Casimir bounds for a Heisenberg magnet on an open ladder of three rungs

Site i has spin sᵢ and spin vector Sᵢ (ħ = 1). Enclose the lowest eigenvalue E₀ of
  (a) H = S₁·S₂ + S₁·S₃ + S₂·S₄ + S₃·S₄ + S₃·S₅ + S₄·S₆ + S₅·S₆, with all spins 3/2
  (b) H = S₁·S₂ + 3S₁·S₃ + 3S₂·S₄ + 3S₃·S₄ + 3S₃·S₅ + 3S₄·S₆ + S₅·S₆, with all spins 1/2
  (c) H = S₁·S₂ + S₁·S₃ + S₂·S₄ + S₃·S₄ + S₃·S₅ + S₄·S₆ + S₅·S₆, with all spins 1/2

Bounds are rounded outwards (lower ones down, upper ones up). Percentages come from the rounded numbers as printed.

(a) Giving each term its own lowest eigenvalue, E₀ ≥ −105/4. Larger blocks can do better, and the addition of angular momenta solves some of them.

If the spins of two groups of sites add up to p ≥ q, the scalar product of their spin vectors is at least −q(p + 1). Allowing stars (a site with some of its neighbours), write H as the sum of the left sides in
  S₁·(S₂ + S₃) ≥ −(3/2)·4 = −6
  S₄·(S₂ + S₃ + S₆) ≥ −(3/2)·(11/2) = −33/4
  S₅·(S₃ + S₆) ≥ −6
So E₀ ≥ −81/4 = −20.25. Allowing bipartite blocks (two groups with every bond between them) gains nothing.

For an upper bound, take the state with
  S₁ + S₄ + S₅ (spin 9/2) and S₂ + S₃ + S₆ (spin 9/2) coupled to spin 0, with scalar product −99/4
In a group of sites at its largest spin p, Sᵢ acts as sᵢ/p times the group's spin, and an inner bond gives sᵢsⱼ. This gives ⟨H⟩ = −11/4 − 11/4 − 11/4 − 11/4 − 11/4 − 11/4 − 11/4 = −77/4 = −19.25.

Hence −20.25 ≤ E₀ ≤ −19.25, a gap of 5.2% of the trial energy's depth below the spectrum's mean (at 0). Numerically (uncertified) E₀ ≈ −19.7601, so the upper bound has 51% of the slack.

(b) Term by term, E₀ ≥ −51/4.

Allowing stars, write H as the sum of the left sides in
  S₁·(S₂ + S₃) ≥ −(1/2)·2 = −1
  2S₃·(S₁ + S₅) ≥ −2·(1/2)·2 = −2
  3S₄·(S₂ + S₃ + S₆) ≥ −3·(1/2)·(5/2) = −15/4
  S₅·(S₃ + S₆) ≥ −1
The shared terms add up: 1 + 2 = 3 for S₁·S₃; 2 + 1 = 3 for S₃·S₅. So E₀ ≥ −31/4 = −7.75. Allowing bipartite blocks gains nothing.

For an upper bound, take 2a + 2b − c, where a = (1,2)(3,5)(4,6), b = (1,3)(2,4)(5,6), c = (1,6)(2,5)(3,4) are products of singlets (↑↓ − ↓↑)/√2. Between two of them, Sᵢ·Sⱼ is −3/4 or 3/4 times the overlap if their bonds link i to j in an odd or even number of steps, and otherwise 0. So
  ⟨a|H|a⟩ = (3/4)(−1 − 3 − 3) = −21/4
  ⟨a|b⟩ = 1/4, ⟨a|H|b⟩ = (3/16)(−1 − 3 − 3 − 3 − 3 − 3 − 1) = −51/16
  ⟨a|c⟩ = −1/4, ⟨a|H|c⟩ = (−3/16)(−1 − 3 − 3 − 3 − 3 − 3 − 1) = 51/16
  ⟨b|H|b⟩ = (3/4)(−3 − 3 − 1) = −21/4
  ⟨b|c⟩ = −1/4, ⟨b|H|c⟩ = (−3/16)(−1 − 3 − 3 − 3 − 3 − 3 − 1) = 51/16
  ⟨c|H|c⟩ = (3/4)(−3) = −9/4
and ⟨H⟩ = [4·(−21/4) + 8·(−51/16) − 4·(51/16) + 4·(−21/4) − 4·(51/16) − 9/4]/[4 + 8·(1/4) − 4·(−1/4) + 4 − 4·(−1/4) + 1] = −381/52 ≤ −7.3269.

Hence −7.75 ≤ E₀ ≤ −7.3269, a gap of 5.8% of the trial energy's depth below the spectrum's mean (at 0). Numerically E₀ ≈ −7.3288, so the lower bound has over 99% of the slack.

(c) Term by term, E₀ ≥ −21/4.

Allowing stars, write H as the sum of the left sides in
  S₁·(S₂ + S₃) ≥ −1
  S₄·(S₂ + S₃ + S₆) ≥ −(1/2)·(5/2) = −5/4
  S₅·(S₃ + S₆) ≥ −1
So E₀ ≥ −13/4 = −3.25. Allowing bipartite blocks gains nothing.

For an upper bound, take 3a + 3b + 3c − d, where a = (1,2)(3,4)(5,6), b = (1,2)(3,5)(4,6), c = (1,3)(2,4)(5,6), d = (1,5)(2,6)(3,4). So
  ⟨a|H|a⟩ = (3/4)(−1 − 1 − 1) = −9/4
  ⟨a|b⟩ = 1/2, ⟨a|H|b⟩ = (3/8)(−1 − 1 − 1 − 1 − 1) = −15/8
  ⟨a|c⟩ = 1/2, ⟨a|H|c⟩ = (3/8)(−1 − 1 − 1 − 1 − 1) = −15/8
  ⟨a|d⟩ = 1/2, ⟨a|H|d⟩ = (3/8)(−1 − 1 − 1) = −9/8
  ⟨b|H|b⟩ = (3/4)(−1 − 1 − 1) = −9/4
  ⟨b|c⟩ = 1/4, ⟨b|H|c⟩ = (3/16)(−1 − 1 − 1 − 1 − 1 − 1 − 1) = −21/16
  ⟨b|d⟩ = 1/4, ⟨b|H|d⟩ = (3/16)(−1 + 1 + 1 − 1 − 1 − 1 − 1) = −9/16
  ⟨c|H|c⟩ = (3/4)(−1 − 1 − 1) = −9/4
  ⟨c|d⟩ = 1/4, ⟨c|H|d⟩ = (3/16)(−1 − 1 − 1 − 1 + 1 + 1 − 1) = −9/16
  ⟨d|H|d⟩ = (3/4)(−1) = −3/4
and ⟨H⟩ = [9·(−9/4) + 18·(−15/8) + 18·(−15/8) − 6·(−9/8) + 9·(−9/4) + 18·(−21/16) − 6·(−9/16) + 9·(−9/4) − 6·(−9/16) − 3/4]/[9 + 18·(1/2) + 18·(1/2) − 6·(1/2) + 9 + 18·(1/4) − 6·(1/4) + 9 − 6·(1/4) + 1] = −1113/356 ≤ −3.1264.

Hence −3.25 ≤ E₀ ≤ −3.1264, a gap of 4.0% of the trial energy's depth below the spectrum's mean (at 0). Numerically E₀ ≈ −3.1294, so the lower bound has 98% of the slack.